Band minimum with Raman-type spin–orbit coupling, in a hexagonal lattice with plane group p6

A spin-½ particle in the infinite plane has H = p² + 0.8 p₁σy + 0.4 σz + V, where p₁ and p₂ are the components of −i∇ along ∇x and across it (on the side of ∇y), and

V = −0.2 C₁ − 0.1 C₂
C₁ = cos x + cos y + cos(x − y)
C₂ = cos(3x − y) + cos(2x − 3y) + cos(x + 2y)

The coordinates are the phases bᵢ·r of the cell's reciprocal basis, so ∇² = ∂x² + ∂x∂y + ∂y², with energies in units of ħ²b₁²/2m. Reciprocal vectors G = (h, j) have integer entries, and |G|² = h² + hj + j². Bound its least energy E₁ over all Bloch vectors. Γ is the point k = 0.

Bounds are rounded outwards (lower ones down, upper ones up), and squared distances are rounded up. Percentages come from the printed numbers.

Term by term, V ≥ v = −(0.2×3 + 0.1×3) = −0.9. First bound E₀, the least energy of p² + V, whose eigenfunction is positive and so fully symmetric.

function | t = p² | mean square
f₁ = 1 | 0 | 1
f₂ = cos x + cos y + cos(x − y) | 1 | 3/2
f₃ = cos(2x − y) + cos(x − 2y) + cos(x + y) | 3 | 3/2
f₄ = cos 2x + cos 2y + cos(2x − 2y) | 4 | 3/2
f₅ = cos(3x − y) + cos(2x − 3y) + cos(x + 2y) | 7 | 3/2
f₆ = cos(3x − 2y) + cos(2x + y) + cos(x − 3y) | 7 | 3/2
f₇ = cos 3x + cos 3y + cos(3x − 3y) | 9 | 3/2
f₈ = cos(4x − 2y) + cos(2x − 4y) + cos(2x + 2y) | 12 | 3/2
f₉ = cos(4x − y) + cos(3x − 4y) + cos(x + 3y) | 13 | 3/2

C₁f₁ = f₂
C₂f₁ = f₅
Vf₁ = −0.2 f₂ − 0.1 f₅
C₁f₂ = (3/2) f₁ + f₂ + f₃ + (1/2) f₄
C₂f₂ = (1/2) f₃ + (1/2) f₄ + (1/2) f₆ + (1/2) f₇ + (1/2) f₈ + (1/2) f₉
Vf₂ = −0.3 f₁ − 0.2 f₂ − 0.25 f₃ − 0.15 f₄ − 0.05 f₆ − 0.05 f₇ − 0.05 f₈ − 0.05 f₉

Orthogonal to f₁ and f₂, p² + V ≥ t + v ≥ 3 − 0.9 = 2.1. So E = −0.075 is a lower bound if the Schur complement of p² + V − E on f₁ and f₂ is nonnegative. Each other function lowers that by at most the product of its couplings over t + v − E, which leaves [[a, b], [b, c]], with
a = 0.075 − 0.015/6.175 ≥ 0.0725
c = 1.3125 − 0.09375/2.175 − 0.03375/3.175 − 0.00375/6.175 − 0.00375/8.175 − 0.00375/11.175 − 0.00375/12.175 ≥ 1.257
b = −0.3
As a > 0 and ac ≥ b², E₀ ≥ −0.075. From above, f₁ + u f₂ has energy (−0.6 u + 1.2 u²)/(1 + 1.5 u²), and u = 0.23 gives E₀ ≤ −0.069. More functions give −0.0734 ≤ E₀ ≤ −0.0733.

Without V the least energy is min [p² − √(0.64 p² + 0.16)] = −0.4, so E₁ ≥ −1.300. Multiplying the minimizing spinor plane wave by that eigenfunction gives E₁ ≤ E₀ − 0.4 ≤ −0.473. Completing squares, H = (p₁ + 0.4σy)² + p₂² − 0.16 + 0.4σz + V. A gauge field, even a matrix one, can't bring the kinetic energy below that of the spinor's modulus, so this diamagnetic inequality gives E₁ ≥ E₀ − 0.16 − 0.4 ≥ −0.634. Or give a share s of p² to the spin terms and the rest to V, and add the two parts' least energies. These rows include the best of s = 0.1, 0.2, …, 0.9:

s | spin part ≥ | lattice part ≥ | E₁ ≥
0.3 | −0.609 | −0.110 | −0.719
0.5 | −0.445 | −0.157 | −0.602
0.7 | −0.404 | −0.249 | −0.653

V's symmetries that keep the two axes, with the spin turned to match, leave 1/2 of the zone, a quadrilateral with corners (2/3, −1/3), (1/3, 1/3), (1/3, −2/3) and (−1/3, 2/3). Keep 146 spinor waves, and use H ≥ p² − 0.8 |p| − 1.3 on the rest, with |p| ≥ |G| − max |k|, in a Schur complement at energy 0.4, to get a lower matrix. Cut the domain into cells, and let μ be the lower matrix's least eigenvalue at k, which is at most the lowest band there. For any point c, μ − |k − c|² is concave in k, so its least value at the corners bounds the whole cell. With rounded entries, eight triangles give E₁ ≥ −0.548:

corners | μ there | c | squared distance to c | least difference
(1/6, 1/6), (−1/6, 1/3), (−1/3, 2/3) | −0.471, −0.439, −0.423 | (−0.04, 0.37) | 0.043, 0.023, 0.088 | −0.514
(1/6, 1/6), (0, 0), (−1/6, 1/3) | −0.471, −0.494, −0.439 | (0.06, 0.06) | 0.035, 0.011, 0.065 | −0.506
(1/6, 1/6), (1/3, 1/3), (−1/3, 2/3) | −0.471, −0.423, −0.423 | (0, 0.4) | 0.044, 0.094, 0.094 | −0.517
(1/2, −1/2), (1/6, −1/3), (0, 0) | −0.407, −0.439, −0.494 | (0.16, −0.16) | 0.116, 0.029, 0.026 | −0.523
(1/2, −1/2), (1/3, −2/3), (1/6, −1/3) | −0.407, −0.423, −0.439 | (0.27, −0.47) | 0.047, 0.031, 0.016 | −0.455
(2/3, −1/3), (0, 0), (1/6, 1/6) | −0.423, −0.494, −0.471 | (0.26, −0.13) | 0.125, 0.051, 0.070 | −0.548
(2/3, −1/3), (1/3, 1/3), (1/6, 1/6) | −0.423, −0.423, −0.471 | (0.4, 0) | 0.094, 0.094, 0.044 | −0.517
(2/3, −1/3), (1/2, −1/2), (0, 0) | −0.423, −0.407, −0.494 | (0.26, −0.13) | 0.125, 0.106, 0.051 | −0.548

Ritz's value at Γ gives E₁ ≤ −0.493137. The slack is the distance to the best upper bound, as a share of E₀ − E₁ ≈ 0.420. Now bisect the worst cell repeatedly, each half keeping its parent's bound if that is better. Here the corner values and distances aren't rounded.

method | E₁ ≥ | slack | time
diamagnetic | −0.634 | 34% | –
sharing, s = 0.5 | −0.602 | 26% | –
two triangles | −0.757 | 63% | 34 ms
eight triangles | −0.546 | 13% | 0.2 s
30 triangles | −0.4959 | 0.66% | 0.9 s
120 triangles | −0.493138 | 0.00024% | 3.2 s

So −0.493138 ≤ E₁ ≤ −0.493137. The spin terms gain between 1.04 and 1.05 times what they do without V. At other couplings:

spin–orbit terms times | E₀ − E₁ | without V | a near-best k
0.5 | [0.403, 0.404] | 0.400 | (0, 0)
1 | [0.419, 0.420] | 0.400 | (0, 0)
1.5 | [0.536, 0.537] | 0.471 | (0.50, 0)